Is there a bond in the 5gφ state of an electron and the charges 0.8 and 0.6?

An electron in ℝ³ has H = −½Δ − 0.8/r_A − 0.6/r_B in atomic units, with A and B fixed R apart. In ξ = (r_A+r_B)/R and η = (r_B−r_A)/R, the level that becomes 5g in the united atom, 5gφ, has axial angular momentum m = 3, no node in ξ and one node in η. With its energy E(R), does W = E + 0.48/R have a well, or dip under its limit at infinite R?

Bounds are rounded outwards (lower ones down, upper ones up), with the well's depth rounded down and distances after "good to" up. The percentage comes from the printed numbers.

4fφ and 5gφ never cross, so at large R they end at −1/50 (n = 4 on A) and −8/625 (n = 5 on A), 5gφ with parabolic numbers n₁ = 0, n₂ = 1. There W ≈ −0.01280 − 3/(25R) − 45/(8R²) + 3375/(16R³) (uncertified), which attracts at long range through the charges 0.6 and −0.2 of the fragments.

With E = −2p²/R², 2r_Ar_B(H−E) is the sum of X = −∂(ξ²−1)∂ + 9/(ξ²−1) + p²(ξ²−1) − 1.4Rξ on ξ > 1 and Y = −∂(1−η²)∂ + 9/(1−η²) + p²(1−η²) − 0.2Rη on |η| < 1. X's lowest eigenvalue α and Y's second β grow with p and cancel at the level, so 5gφ lies above a trial energy exactly when α + β > 0 there. On Laguerre and Legendre series, X and Y are diagonal plus a sum of squares. Dropping the squares beyond a cut gives exact floors under α and β, and zeroing the coefficients beyond it gives ceilings.
An uncertified scan of the curve suggests three distances, and their energies the trial value W = −0.0177, where p² = 0.24R + 0.00885R²:
R = 30, p² ≈ 15.165: α ≥ −30.0 and β ≥ 30.9, so α + β ≥ 0.9.
R = 40, p² ≈ 23.760: α ≤ −37.7 and β ≤ 37.5, so α + β ≤ −0.2.
R = 50, p² ≈ 34.125: α ≥ −45.1 and β ≥ 45.5, so α + β ≥ 0.4.
So W is under −0.0177 at 40 but above it at 30 and 50, and has a minimum between. Shorter cuts at N Laguerre and L Legendre terms show how many that takes:
N | L | W(30) ≥ | W(40) ≤ | W(50) ≥ | well? | time
2 | 3 | −0.02297 | −0.01729 | −0.03505 | undecided | 4 ms
2 | 5 | −0.01748 | −0.01778 | −0.01921 | undecided | 4 ms
2 | 7 | −0.01724 | −0.01780 | −0.01773 | yes | 4 ms
3 | 7 | −0.01693 | −0.01786 | −0.01750 | yes | 5 ms
3 | 9 | −0.01693 | −0.01786 | −0.01747 | yes | 5 ms

Closer triples narrow it. W(40) is at least 3.3×10⁻⁵ under W(38) and 1.6×10⁻⁵ under W(42). W(40.2) is at least 4.1×10⁻⁷ under W(40) and 6.9×10⁻⁸ under W(40.4). So a minimum lies within 0.2 of 40.2, where W ≤ −0.01786.

Here are more enclosures along 5gφ. The kinetic energy T, and W's slope, which the virial theorem gives as −(W+T)/R from unrounded values, are uncertified.
R | E | W + 8/625 | T | slope
24 | [−0.03478, −0.03477] | [−0.00198, −0.00197] | 0.0275 | −0.00053
32 | [−0.03230, −0.03229] | [−0.00450, −0.00449] | 0.0224 | −0.00016
40 | [−0.02987, −0.02986] | [−0.00507, −0.00506] | 0.0180 | −3×10⁻⁶
50 | [−0.02707, −0.02706] | [−0.00467, −0.00466] | 0.0141 | 6.8×10⁻⁵
64 | [−0.02388, −0.02387] | [−0.00358, −0.00357] | 0.0113 | 7.9×10⁻⁵
100 | [−0.01926, −0.01925] | [−0.00166, −0.00165] | 0.0120 | 2.4×10⁻⁵
150 | [−0.01701, −0.01700] | [−0.00101, −0.00100] | 0.0126 | 7.8×10⁻⁶

To cover the gaps between these points, note that the product RE falls as R grows, with slope −T. So a floor under E at R keeps W ≥ −0.022 inwards as far as (RE + 0.48)/(−0.022):
E(150) ≥ −0.0171 gives RW ≥ −2.085, good to 95.
E(95) ≥ −0.0197 gives RW ≥ −1.3915, good to 64.
E(64) ≥ −0.0239 gives RW ≥ −1.0496, good to 48.
E(48) ≥ −0.0276 gives RW ≥ −0.8448, good to 38.4.
E(38.4) ≥ −0.0304 gives RW ≥ −0.68736, good to 31.3.
E(31.3) ≥ −0.0326 gives RW ≥ −0.54038, good to 24.6.
E(24.6) ≥ −0.0346 gives RW ≥ −0.37116, good to 16.9.
E(16.9) ≥ −0.0369 gives RW ≥ −0.14361, good to 7.
E(7) ≥ −0.0389 gives RW ≥ 0.2077, good to 0.
That is 9 steps. W ≥ −0.0187 takes 21 steps (0.1 s). W ≥ −0.018 takes 51 steps (0.2 s).

So the least W for R ≤ 150 is in [−0.018, −0.01786], a gap of 2.8% of the depth 0.00506 that comes next. 5gφ is bound by at least 0.00506 hartree (0.13 eV) against −8/625. Multiplying both charges by t, at R/t, multiplies E by t² and the repulsion by t³, so it stays bound for t < 1 + 0.00506×40.2/0.48, which is at least 1.42.